Be³⁺ in a cavity of radius 2 and in an electric field of 0.3, m = 2: finding a lower bound with a short, complete proof

An electron moves at distance r from a nucleus of charge 4 fixed at the origin. An electric field of 0.3 is parallel to z. A hard wall confines it to r ≤ 2. E is the lowest level with angular momentum 2 about the z axis. In atomic units
  H = −∇²/2 + V, with V = 3z/10 − 4/r.
A large variational calculation gives a computed E, which guides the searches but is not used in the proofs. The task is to prove a lower bound without a basis set, and to find an upper bound.

The configurations are |z| ≤ r with r ≤ 2. The lowest state is unique and has no nodes beyond those that its symmetry forces, so it is χ times a function of r and z, where χ = (x + iy)². As ∇²χ = 0, ∇²(χf) = χΔf, where Δf = ∇²f + 2∇χ·∇f/χ. Then
  |∇r|² = 1, |∇z|² = 1, ∇r·∇z = z/r, Δr = 6/r, Δz = 0.

The local energy of φ = χ exp(−S) is
  W = Hφ/φ = V + ΔS/2 − |∇S|²/2.
For any state ψ of this form, integration by parts gives ⟨ψ|H − W|ψ⟩ = ∫|∇ψ − ψ∇φ/φ|²/2 ≥ 0, so E ≥ inf W (Barta's inequality). Here S must be finite inside the region. It may have cusps, but no kink across a surface, which would add a delta function to W. To be checked by hand, the proof must be short, so allow at most 30 terms in the numerator of W minus a constant, as one fraction in r and z. Limits are for ε → 0⁺. Proved bounds are rounded outwards.

A beam search adds simple terms to S one at a time, within that limit, with constants sized from the variational calculation. At each step it keeps up to three forms of S, judged by their gap to the computed E and the length of the numerator, and in all it tries about 60. The steps below retrace the winning form, and show in hindsight that all but the last fall short of the final bound. Each new term is compared with others that are picked afterwards, from those that do clearly worse, or from the best few of those that are too long for the search.

Start with S = αr + βz + γ ln(2 − r), for which
  W = (3α − 4)/r − β²/2 + 3z/10 − 3γ/(r(2 − r)) − γ/(2(2 − r)²) − (α − γ/(2 − r))²/2 − βz(α − γ/(2 − r))/r.
A search over simple configurations finds a few that bound inf W from above.
  At r = 2 − ε, z = ε (at the wall, at 90° to +z), ε²W tends to C₁ = −γ²/2 − γ/2, which must not be negative.
  At r = 1.5, z = −1.5 (along −z), W is W₁ = −α²/2 + αβ + 2αγ − β²/2 − 2βγ − 2γ² + 2α − 6γ − 187/60.
  At r = 1, z = 1 (along +z), W is W₂ = −α²/2 − αβ + αγ − β²/2 + βγ − γ²/2 + 3α − 7γ/2 − 37/10.
So inf W ≤ 2W₁/5 + 3W₂/5 + 3C₁/2 = −α²/2 − αβ/5 + 7αγ/5 − β²/2 − βγ/5 − 37γ²/20 + 13α/5 − 21γ/4 − 52/15 = 397/600 − (5α + β − 7γ − 13)²/50 − (24β + 12γ + 13)²/1200 − 3(10γ + 9)²/400. Whatever the coefficients, that is at most 0.662.

Some candidates for a term δf, with all the coefficients optimized (computed):
  f | terms in the numerator | best δ | inf W
  r³z | 22 | no gain (meaning under about 1% of what is left to gain)
  1/(0.5 + r − z) | 38 | no gain
  z² | 12 | no gain
  r² | 10 | 0.13 | 0.679
  r²/(2 + r) | 16 | 0.51 | 0.613
  z²/(1 + r²) | 44 | no gain
The winning form has f = r², for which Δf = 14, so that S = αr + βz + γ ln(2 − r) + δr².
The optimum has α ≈ 0.835, β ≈ 0.151, γ ≈ −1.00 and δ ≈ 0.126. To leave room to round the coefficients, aim for E ≥ 0.67.

Round the coefficients to fractions one at a time, optimizing the rest again. Repeat with larger denominators, and keep the shortest proof found. With S = 21r/25 + 3z/20 − ln(2 − r) + r²/8,
  ∂S/∂r = 21/25 + r/4 + 1/(2 − r) = (268 − 34r − 25r²)/(100(2 − r))
  ∂S/∂z = 3/20
  ΔS = 126/(25r) + 7/4 + 6/(r(2 − r)) + 1/(2 − r)²
Multiply W − 0.67 by D = 20000r(2 − r)², which is positive, one part at a time:
  D(V − 0.67) = −320000 + 266400r − 26400r² + 24000rz − 13400r³ − 24000r²z + 6000r³z
  DΔS/2 = 321600 − 181600r − 19600r² + 17500r³
  D|∇S|²/2 = r(268 − 34r − 25r²)² + 30z(2 − r)(268 − 34r − 25r²) + 225r(2 − r)²
    = 72724r + 16080z − 19124r² − 10080rz − 12019r³ − 480r²z + 1700r⁴ + 750r³z + 625r⁵
  N = D(W − 0.67) = 1600 + 12076r − 16080z − 26876r² + 34080rz + 16119r³ − 23520r²z − 1700r⁴ + 5250r³z − 625r⁵
Put r = 2 − 2v and z = 2 − 2v − 4w + 4vw, with 0 ≤ v ≤ 1 and 0 ≤ w ≤ 1. Then
  N = 8vN₁
  N₁ = 100 − 1001v + 3000w + 4001v² − 18960vw − 5400v³ + 36960v²w + 2500v⁴ − 21000v³w
    = (1 − w)N₂ + wN₃
  N₂ = 100 − 1001v + 4001v² − 5400v³ + 2500v⁴
    Its terms come closest to cancelling near v = 0.92, so try simple squares, including some that are small there, and choose among them by linear programming:
    = 60(1 − 5v + 4v²)² + 5(4 − 21v + 20v²)²/2 + 450v²(1 − v)² + 19v + 137v²/2 + 90v⁴
  N₃ = 3100 − 19961v + 40961v² − 26400v³ + 2500v⁴
    Its terms come closest to cancelling near v = 0.37, so try simple squares, including some that are small there, and choose among them by linear programming:
    = 579(1 − v)(3 − 8v)²/2 + 618(2 − 7v + 5v²)²/5 + 590v³(1 − v) + 1/10 + 13v/10 + 43v²/5 + 190v³
In the final forms, every term is a product of squares and of factors that are nonnegative in the allowed ranges, so W ≥ 0.67 everywhere, and E ≥ 0.67.

For an upper bound, try ψ = χP, with P equal to (2 − r) times a polynomial. With the parameters optimized (computed), a constant polynomial gives 1.5000. Add up to three more terms, one at a time, for as long as each closes at least 5% of the gap to the computed E and leaves the working short.
For the first of them, eight candidates are tried. The best, and a few of those that do clearly worse, would give:
  r: 0.7728
  r³: 0.9079
  r²: 0.8382
  z: 1.4901
  rz: 1.4935
Keep r.
The other seven are tried for the next term, and are listed in the same way:
  r²: 0.7373
  rz²: 0.7722
  z²: 0.7727
  r²z: 0.7705
Keep r².
The other six are tried for the next term, and are listed in the same way:
  r²z: 0.7352
  z²: 0.7373
  r³: 0.7369
  rz: 0.7340
  z: 0.7321
Keep z.

Take S = 0 and P = (2 − r)(41 − 30r − z + 6r²). By the variational principle E ≤ ⟨WP² + |∇P|²/2⟩/⟨P²⟩, where ⟨X⟩ is the mean of X with weight |χ|². Here
  W = V + ΔS/2 − |∇S|²/2 = 3z/10 − 4/r
  P² = 6724 − 16564r − 328z + 17089r² + 568rz + 4z² − 9468r³ − 370r²z − 4rz² + 2976r⁴ + 108r³z + r²z² − 504r⁵ − 12r⁴z + 36r⁶
  |∇P|²/2 = 10205/2 + 202z/r − 8486r − 2z²/r − 370z + 10693r²/2 + 204rz + 3z²/2 − 1512r³ − 36r²z + 162r⁴
Averaged over directions with weight |χ|², z → 0, z² → r²/7 and z³ → 0. The radial integral has the weight r⁶, with r from 0 to 2. Every integrand is then a polynomial.
With the exact means, ⟨P²⟩ ≈ 15.7164 and ⟨WP² + |∇P|²/2⟩ ≈ 11.5090, which proves E ≤ 0.7323.

Together, 0.67 ≤ E ≤ 0.7323, a window of 0.0623.